Two-electron density-matrix bounds for triplet NaO⁺ at 4.3 Å, (6e, 8o)

The bond is stretched from 2.52 to 4.3 Å. H is the Coulomb Hamiltonian of 6 electrons in the 8 natural orbitals of a ³A₂ CASSCF/cc-pVTZ solution, with 6 inner orbitals (4 a₁, 1 b₁, 1 b₂) kept full. This finite model is defined by its integrals in double precision, and its lower bounds say nothing about the continuum.

Orbitals (C2v labels; outer means beyond the valence shells):
1 (a₁): O 2sσ
2 (a₁): O 2pσ
3 (b₁), 4 (b₂): O 2pπ
5 (a₁): outer O pσ
6 (a₁): outer O sσ
7 (b₁), 8 (b₂): outer O pπ

The determinant Φ with occupations |22110000⟩ and unpaired spins up lies at −236.4837 hartree. E is H's lowest triplet eigenvalue, in millihartree (mEh) from there, and −E will be called the correlation energy. How closely does each positivity condition bound E, and what does it forbid?

Energy bounds are rounded outwards (lower ones down, upper ones up). The gaps and percentages that follow come from the printed numbers, and are rounded down where marked ≥.

⟨H⟩ is linear in the one- and two-electron density matrices (the moments), so its minimum under conditions that every state obeys is a lower bound, here certified in interval arithmetic. The minimizing moments are called the optimum. With annihilators a, occupations n = a†a and their total N, ⟨B†B⟩ ≥ 0 for any linear combination B of monomials aa (D), a†a† (Q) or a†a (G). For aaa (T1) or a†aa (T2), the three-electron terms cancel in ⟨B†B + BB†⟩ ≥ 0. With S_z = S = 1, the sum rules are ⟨X(N↑ − 4)⟩ = ⟨X(N↓ − 2)⟩ = ⟨XS₊⟩ = 0 for X = 1 or a†a. They fix 6 ↑↑, 8 ↑↓ and 1 ↓↓ electron pairs, and 6, 24 and 15 hole pairs. The 876 distinct moments fill blocks of these sizes.
operators | A₁ | A₂ | B₁ | B₂
D, Q, ΔS_z = 0 | 24 | 8 | 16 | 16
D, Q, ΔS_z = ±1 | 8 | 4 | 8 | 8
G, ΔS_z = 0 | 48 | 16 | 32 | 32
G, ΔS_z = ±1 | 24 | 8 | 16 | 16
T1, ΔS_z = ±1/2 | 64 | 48 | 56 | 56
T1, ΔS_z = ±3/2 | 12 | 16 | 14 | 14
T2, ΔS_z = ±1/2 | 224 | 144 | 184 | 184
T2, ΔS_z = ±3/2 | 64 | 48 | 56 | 56

H couples Φ by V = 177 mEh to a function with occupations |20112000⟩ that lies Δ = 2706 above it, so those two alone reach about Δ/2 − √(V² + Δ²/4) = −12. Full CI (384 ³A₂ functions) gives a state Ψ with the leading weights |22110000⟩ 0.980, |20112000⟩ 0.0032, |11111100⟩ 0.0031, |21011010⟩ 0.0026, |21101001⟩ 0.0026, |12110100⟩ 0.0019 and occupations 1.989, 1.983, 0.995, 0.995, 0.016, 0.010, 0.006, 0.006. Another triplet lies only about 11 mEh higher, so an optimum may resemble a mixture of states more than Ψ. Ψ proves E ≤ −68.5100 and is numerically exact, so a lower bound's gap to that is its own slack. Among cheaper upper bounds, CISD (85 functions) gives −67.26, CISDT (227 functions) gives −67.46 and CISDTQ (349 functions) gives −68.5029, with excitations counted by orbital occupations.

In the ladder, Pauli caps each spin orbital at one electron. An eigenvalue is the least value of a condition's mean square over B with coefficients of norm 1, and the last column has those below −10⁻⁵ of the next two conditions, at each optimum.
conditions | E ≥ | gap | gap over −E | seconds | eigenvalues
D | −2470 | 2401.49 | 3505% | 0.3 | Q −1.2, G −2.5
D+Pauli | −1401 | 1332.49 | 1945% | 0.3 | Q −0.89, G −2.0
DQ | −356 | 287.49 | 420% | 0.3 | G −0.47, T1 −0.10
DG | −75.94 | 7.43 | 11% | 0.5 | Q −0.0047, T1 −0.0060
DQG | −75.10 | 6.59 | 9.6% | 0.5 | T1 −0.0036, T2 −0.0044
DQG+T1 | −70.69 | 2.18 | 3.2% | 1.1 | T2 −0.0011
DQG+T2 | −68.5995 | 0.0895 | 0.13% | 10 | T1 −0.00001
DQG+T1+T2 | −68.5966 | 0.0866 | 0.13% | 11 | –

D alone lets orbital 1 [O 2sσ] hold 2.95 electrons, and Pauli closes 45% of the D gap.

The D+Pauli optimum violates Q, for example on orbitals 3, 4 [O 2pπ]. For B = a†₃↑a†₄↑, B†B = (1−n₃↑)(1−n₄↑) = 1 − n₃↑ − n₄↑ + n₃↑n₄↑ has the mean 0.001 in Ψ, but −0.890 in that optimum. In all, Q closes 78% of the D+Pauli gap. Imposing this inequality alone gains next to nothing. All of Q on these 2 orbitals gives E ≥ −1344, or 5.5% of the gain from Q.

The DQ optimum violates G, for example on orbitals 1 [O 2sσ] and 3 [O 2pπ]. Take B₁ = a†₁↓a₃↓ and B₂ = a†₃↑a₁↑.
rounded mean of | Ψ | DQ
B₁†B₁ = (1−n₁↓)n₃↓ = n₃↓ − n₁↓n₃↓ | 0.001 | 0.004
B₂†B₂ = n₁↑(1−n₃↑) = n₁↑ − n₁↑n₃↑ | 0.005 | 0.000
B₁†B₂ = a†₃↓a₁↓a†₃↑a₁↑ = a†₃↑a†₃↓a₁↓a₁↑ | 0.000 | −0.058
In the last column B₂ has a mean square of about zero, which by Cauchy–Schwarz leaves no room for such a cross term. For B = B₁ + B₂, ⟨B†B⟩ = 0.004 + 0.000 − 2×0.058 = −0.112, against 0.006 in Ψ. In all, G closes 98% of the DQ gap. Imposing this 2×2 block alone gives E ≥ −351, or 1.8% of the gain from G. All of G on these 2 orbitals gives E ≥ −342, or 5.0% of that gain.

The DG optimum violates Q, for example on orbitals 1 [O 2sσ], 2 [O 2pσ], 5 [outer O pσ] and 6 [outer O sσ]. Take B₁ = a†₂↑a†₆↑ and B₂ = a†₁↑a†₅↑.
rounded mean of | Ψ | DG
B₁†B₁ = (1−n₂↑)(1−n₆↑) = 1 − n₂↑ − n₆↑ + n₂↑n₆↑ | 0.00659 | 0.00630
B₂†B₂ = (1−n₁↑)(1−n₅↑) = 1 − n₁↑ − n₅↑ + n₁↑n₅↑ | 0.00340 | 0.00262
B₁†B₂ = a₆↑a₂↑a†₁↑a†₅↑ = a†₁↑a†₅↑a₆↑a₂↑ | −0.00412 | −0.00447
In the last column the cross term's size exceeds the Cauchy–Schwarz limit √(0.00630×0.00262) = 0.00406. For B = 2B₁ + 3B₂, ⟨B†B⟩ = 4×0.00630 + 9×0.00262 − 12×0.00447 = −0.00486, against 0.00752 in Ψ. In all, Q closes 11% of the DG gap. Imposing this 2×2 block alone gives E ≥ −75.91, or 3.6% of the gain from Q. All of Q on these 4 orbitals gives E ≥ −75.73, or 25% of that gain.

The DQG optimum violates T1, for example on orbitals 1 [O 2sσ], 2 [O 2pσ], 5 [outer O pσ] and 6 [outer O sσ]. Take B₁ = a₆↓a₅↑a₁↑ and B₂ = a₅↓a₅↑a₂↑ (braces are anticommutators).
rounded mean of | Ψ | DQG
{B₁†, B₁} = n₁↑n₅↑n₆↓ + (1−n₁↑)(1−n₅↑)(1−n₆↓) = 1 − n₁↑ − n₅↑ − n₆↓ + n₁↑n₅↑ + n₁↑n₆↓ + n₅↑n₆↓ | 0.0038 | 0.0039
{B₂†, B₂} = n₂↑n₅↑n₅↓ + (1−n₂↑)(1−n₅↑)(1−n₅↓) | 0.0005 | 0.0000
{B₁†, B₂} = [n₅↑ + (1−n₅↑)]a†₁↑a†₆↓a₅↓a₂↑ = a†₁↑a†₆↓a₅↓a₂↑ | −0.0009 | −0.0017
In the last column B₂ has a mean square of about zero, which by Cauchy–Schwarz leaves no room for such a cross term. For B = B₁ + 2B₂, ⟨B†B + BB†⟩ = 0.0039 + 4×0.0000 − 4×0.0017 = −0.0029, against 0.0022 in Ψ. In all, T1 closes 67% of the DQG gap. Imposing this 2×2 block alone gives E ≥ −75.02, or 1.8% of the gain from T1. All of T1 on these 4 orbitals gives E ≥ −74.39, or 16% of that gain.

The DQG optimum violates T2, for example on orbitals 1 [O 2sσ], 2 [O 2pσ] and 5 [outer O pσ]. Take B₁ = a†₂↓a₂↑a₁↑ and B₂ = a†₁↓a₅↑a₂↑.
rounded mean of | Ψ | DQG
{B₁†, B₁} = n₁↑n₂↑(1−n₂↓) + (1−n₁↑)(1−n₂↑)n₂↓ = n₂↓ + n₁↑n₂↑ − n₁↑n₂↓ − n₂↑n₂↓ | 0.0045 | 0.2220
{B₂†, B₂} = (1−n₁↓)n₂↑n₅↑ + n₁↓(1−n₂↑)(1−n₅↑) | 0.0005 | 0.0001
{B₁†, B₂} = −[n₂↑ + (1−n₂↑)]a†₁↑a†₁↓a₅↑a₂↓ = −a†₁↑a†₁↓a₅↑a₂↓ | −0.0002 | −0.0158
In the last column the cross term's size exceeds the Cauchy–Schwarz limit √(0.2220×0.0001) = 0.0047. For B = B₁ + 9B₂, ⟨B†B + BB†⟩ = 0.2220 + 81×0.0001 − 18×0.0158 = −0.0543, against 0.0414 in Ψ. In all, T2 closes 99% of the DQG gap. Imposing this 2×2 block alone gives E ≥ −75.04, or 0.9% of the gain from T2. All of T2 on these 3 orbitals gives E ≥ −74.98, or 1.8% of that gain.

The DQG+T1 optimum violates T2, for example on orbitals 1 [O 2sσ], 2 [O 2pσ], 3 [O 2pπ], 5 [outer O pσ], 6 [outer O sσ] and 7 [outer O pπ]. Take B₁ = a†₁↓a₇↑a₆↑, B₂ = a†₂↓a₇↑a₅↑, B₃ = a†₃↓a₇↑a₃↑ and B₄ = a†₇↓a₇↑a₃↑.
rounded mean of | Ψ | DQG+T1
{B₁†, B₁} = (1−n₁↓)n₆↑n₇↑ + n₁↓(1−n₆↑)(1−n₇↑) = n₁↓ − n₁↓n₆↑ − n₁↓n₇↑ + n₆↑n₇↑ | 0.98687 | 0.98678
{B₂†, B₂} = (1−n₂↓)n₅↑n₇↑ + n₂↓(1−n₅↑)(1−n₇↑) | 0.98470 | 0.88170
{B₃†, B₃} = n₃↑(1−n₃↓)n₇↑ + (1−n₃↑)n₃↓(1−n₇↑) | 0.00079 | 0.00069
{B₄†, B₄} = n₃↑n₇↑(1−n₇↓) + (1−n₃↑)(1−n₇↑)n₇↓ | 0.00046 | 0.00050
{B₁†, B₂} = −[n₇↑ + (1−n₇↑)]a†₂↓a†₆↑a₅↑a₁↓ = −a†₂↓a†₆↑a₅↑a₁↓ | 0.00198 | 0.00169
{B₁†, B₃} = −[n₇↑ + (1−n₇↑)]a†₃↓a†₆↑a₃↑a₁↓ = −a†₃↓a†₆↑a₃↑a₁↓ | 0.02164 | 0.02144
{B₁†, B₄} = [n₇↑ + (1−n₇↑)]a†₆↑a†₇↓a₃↑a₁↓ = a†₆↑a†₇↓a₃↑a₁↓ | −0.01326 | −0.01502
{B₂†, B₃} = −[n₇↑ + (1−n₇↑)]a†₃↓a†₅↑a₃↑a₂↓ = −a†₃↓a†₅↑a₃↑a₂↓ | 0.01399 | 0.01353
{B₂†, B₄} = [n₇↑ + (1−n₇↑)]a†₅↑a†₇↓a₃↑a₂↓ = a†₅↑a†₇↓a₃↑a₂↓ | −0.00798 | −0.00769
{B₃†, B₄} = −[n₃↑n₇↑ − (1−n₃↑)(1−n₇↑)]a†₇↓a₃↓ = (1 − n₃↑ − n₇↑)a†₇↓a₃↓ | −0.00025 | −0.00021
For B = B₁ + B₂ − 33B₃ + 23B₄, the last column gives ⟨B†B + BB†⟩ = 0.98678 + 0.88170 + 1089×0.00069 + 529×0.00050 + 2×0.00169 − 66×0.02144 − 46×0.01502 − 66×0.01353 − 46×0.00769 + 1518×0.00021 = −0.14613, against 0.13006 in Ψ. In all, T2 closes 96% of the DQG+T1 gap. Imposing this 4×4 block alone gives E ≥ −70.67, or 1.0% of the gain from T2. All of T2 on these 6 orbitals gives E ≥ −70.145, or 26% of that gain.

The optima's moments, here and above, are uncertified. In this selection, n with no arrow counts both spins, and S is an orbital's spin.
rounded mean of | Ψ | DQG+T1+T2 | DQG+T1 | DQG | DQ
n₁ | 1.989 | 1.989 | 1.988 | 1.985 | 1.919
n₂ | 1.983 | 1.983 | 1.878 | 1.763 | 1.598
n₃, n₄ | 0.995 | 0.995 | 1.047 | 1.105 | 1.126
n₅ | 0.016 | 0.016 | 0.016 | 0.015 | 0.074
n₆ | 0.010 | 0.010 | 0.011 | 0.012 | 0.061
n₇, n₈ | 0.006 | 0.006 | 0.007 | 0.008 | 0.048
a†₅↑a†₅↓a₂↓a₂↑ | −0.056 | −0.056 | −0.056 | −0.049 | −0.159
a†₆↑a†₆↓a₁↓a₁↑ | −0.026 | −0.026 | −0.026 | −0.018 | −0.123
a†₆↑a†₆↓a₂↓a₂↑ | −0.017 | −0.017 | −0.016 | −0.026 | −0.008
S₃·S₄ | 0.248 | 0.247 | 0.222 | 0.193 | 0.185
S₂·S₅ | −0.005 | −0.005 | −0.004 | −0.004 | 0.000

So −68.5966 ≤ E ≤ −68.5100. CISD provably holds at least 67.26/75.10 ≥ 89.5% of the correlation energy by DQG, and 67.26/68.5966 ≥ 98.0% by DQG+T1+T2.